Two-sided bounds on the detachment energies of H₂BO⁻

H₂BO⁻ is planar (yz), with B–O in that order along the twofold axis z. It has B–H = 1.28 Å, B–O = 1.28 Å and ∠HBO = 124°. Ĥ is the Coulomb Hamiltonian of 10 electrons (6 more are frozen) in 9 orbitals: 4a₁² 1b₂² 5a₁² 1b₁² 2b₂² of Hartree–Fock (RHF) in aug-cc-pVDZ, and the 4 virtual combinations closest to the STO-3G space. Its rounded integrals define a finite-basis problem, not the continuum one. Energies are in eV, with totals counted from E(RHF) = −100.743 Eh. The Fock levels are 4a₁ −11.00 (39% on H), 1b₂ −7.95 (38% on O), 5a₁ −7.88 (64% on O), 1b₁ −5.50 (76% on O), 2b₂ −3.45 (53% on O), 2b₁ 15.09 (76% on B), 6a₁ 22.04 (54% on B), 3b₂ 24.93 (61% on B) and 7a₁ 29.97 (66% on B). Percentages are uncertified weights of orbitals on sets of like atoms and, below, of vectors in excitations i → a of the RHF determinant (only the largest are listed).

ψ is the lowest of 1408 ¹A₁ states (in C₂v). Bound the vertical detachment energies I₁ ≤ I₂ ≤ …, counted within each symmetry, to ²B₂, ²B₁ and ²A₁ states of H₂BO in the same orbitals, with trial spaces of up to n + 1 holes and n particles (1h, 2h1p, …) and sharp floors under higher levels. Bounds are rounded outwards. Widths are taken from the printed bounds; other table entries, intermediate steps and diagnostics use unrounded values.

As exceptions, the intervals for I + ε and comparisons between bounds come from the printed numbers. In the tables, the Ritz value θ₁ is an upper bound, and so is rounded up.

A converged Temple bound fixes ψ's energy at −1.8847. Counted from there, Ritz values θ_j are upper bounds on I_j. Let W be the Gram matrix of their residuals, with W₁₁ = σ₁². Let β_m be level m + 1, rounded down after an untimed diagonalization and proved by a Cholesky factorization, so that I_(m+1) ≥ β_m. If θ_m < β_m, the eigenvalues of the m×m matrix θ_j δ_jk − W_jk/√((β_m − θ_j)(β_m − θ_k)) are lower bounds on I₁ to I_m (Lehmann; Temple for m = 1).

²B₂ has 2252 states, beginning with 91% 2b₂ hole, 86% 1b₂ hole, 77% 1b₁ 2b₂ → 2b₁ and 65% 1b₁ 2b₂ → 2b₁, and β₁ = 6.68, β₂ = 11.34 and β₃ = 14.67. The bare 2b₂ hole has θ = 3.447 + 1.885, and 36% of its variance is from 2h1p terms; its largest part is 12% 5a₁ 1b₁ 2b₂ → 2b₁ 7a₁. At 3h2p, θ₁ = 2.634, θ₂ = 6.841, W₁₁ = 11.69, W₂₂ = 10.08 and |W₁₂| = 2.470. Temple gives I₁ ≥ 2.634 − 11.69/(6.68 − 2.634) ≈ −0.26. For m = 2 the diagonal is 2.634 − 11.69/8.706 = 1.29 and 6.841 − 10.08/4.499 = 4.60, and the coupling 2.470/√(8.706×4.499) = 0.395, so I₁ ≥ 1.24 and I₂ ≥ 4.64.
space | size | ms | θ₁ | σ₁ | I₁ ≥ (m = 1) | I₁ ≥ (m = 2) | I₁ ≥ (m = 3) | I₂ without β₁
1h | 2 | 11 | 5.34 | 10.7 | −79.33 | −60.30 | – | [−12.60, 9.84]
2h1p | 31 | 17 | 3.80 | 7.68 | −16.63 | −15.09 | −23.49 | [−3.05, 8.28]
3h2p | 215 | 21 | 2.64 | 3.42 | −0.26 | 1.24 | 0.18 | [4.64, 6.85]
4h3p | 744 | 82 | 2.52 | 1.59 | 1.90 | 2.21 | 2.29 | [6.30, 6.74]
5h4p | 1508 | 550 | 2.487 | 0.610 | 2.397 | 2.444 | 2.455 | [6.657, 6.692]
6h5p | 2037 | 1900 | 2.4834 | 0.147 | 2.4781 | 2.4808 | 2.4815 | [6.6857, 6.6898]
At 5h4p, m = 3 is 2.8 times as tight as Temple.

²B₁ has 2168 states, beginning with 92% 1b₁ hole, 81% 2b₂² → 2b₁, 93% 1b₂ 2b₂ → 2b₁ and 49% 1b₂ 2b₂ → 2b₁, and β₁ = 10.47, β₂ = 12.46 and β₃ = 17.12. The bare 1b₁ hole has θ = 5.505 + 1.885, and 37% of its variance is from 2h1p terms; its largest part is 13% 1b₁ 2b₂ → 3b₂. At 3h2p, Temple gives I₁ ≥ 4.957 − 2.960²/(10.47 − 4.957) ≈ 3.36.
space | size | ms | θ₁ | σ₁ | I₁ ≥ (m = 1) | I₁ ≥ (m = 2) | I₁ ≥ (m = 3)
1h | 1 | 4 | 7.39 | 9.78 | −23.69 | – | –
2h1p | 22 | 13 | 5.89 | 6.77 | −4.12 | – | −12.41
3h2p | 190 | 15 | 4.96 | 2.96 | 3.36 | −11.52 | 4.22
4h3p | 711 | 56 | 4.86 | 1.19 | 4.60 | 4.66 | 4.74
5h4p | 1457 | 510 | 4.842 | 0.392 | 4.813 | 4.820 | 4.828
6h5p | 1978 | 1500 | 4.8400 | 0.0870 | 4.8385 | 4.8389 | 4.8393
At 4h3p, m = 3 is 2.2 times as tight as Temple. At 3h2p, m = 2 is 10 times looser than Temple.

²A₁ has 2256 states, beginning with 90% 5a₁ hole, 84% 4a₁ hole, 63% 5a₁ 1b₁ → 2b₁ and 56% 2b₂² → 6a₁, and β₁ = 9.73, β₂ = 16.16 and β₃ = 16.81. The bare 5a₁ hole has θ = 7.876 + 1.885, and 43% of its variance is from 2h1p terms; its largest part is 9.0% 4a₁ 1b₁ → 2b₁. At 3h2p, Temple gives I₁ ≥ 6.852 − 3.262²/(9.73 − 6.852) ≈ 3.15.
space | size | ms | θ₁ | σ₁ | I₁ ≥ (m = 1) | I₁ ≥ (m = 2) | I₁ ≥ (m = 3) | I₂ without β₁
1h | 2 | 11 | 9.77 | 10.6 | – | −18.12 | – | [−6.34, 12.89]
2h1p | 32 | 17 | 7.83 | 6.85 | −16.80 | −4.55 | – | [2.69, 11.43]
3h2p | 214 | 21 | 6.86 | 3.26 | 3.15 | 5.70 | – | [8.22, 9.91]
4h3p | 748 | 94 | 6.73 | 1.45 | 6.02 | 6.49 | 6.50 | [9.24, 9.79]
5h4p | 1508 | 440 | 6.702 | 0.486 | 6.623 | 6.676 | 6.678 | [9.696, 9.742]
6h5p | 2042 | 1500 | 6.6998 | 0.137 | 6.6935 | 6.6977 | 6.6978 | [9.7331, 9.7393]
At 5h4p, m = 3 is 3.3 times as tight as Temple.

The best bounds, including those from β, compare with Koopmans' theorem (ε is the Fock level, as rounded) as follows, for the distinct tabulated levels enclosed to within 2 eV:
state | largest part | I | width/I | Koopmans' −ε | I + ε
1 ²B₂ | 91% 2b₂ hole | [2.4815, 2.4834] | 0.077% | 3.45 | [−0.9685, −0.9666]
1 ²B₁ | 92% 1b₁ hole | [4.8393, 4.8400] | 0.014% | 5.50 | [−0.6607, −0.6600]
2 ²B₂ | 86% 1b₂ hole | [6.6857, 6.6898] | 0.061% | 7.95 | [−1.2643, −1.2602]
1 ²A₁ | 90% 5a₁ hole | [6.6978, 6.6998] | 0.030% | 7.88 | [−1.1822, −1.1802]
2 ²A₁ | 84% 4a₁ hole | [9.7331, 9.7393] | 0.064% | 11.00 | [−1.2669, −1.2607]

So 2 ²B₂ lies at least 0.0080 eV below 1 ²A₁, against Koopmans' order.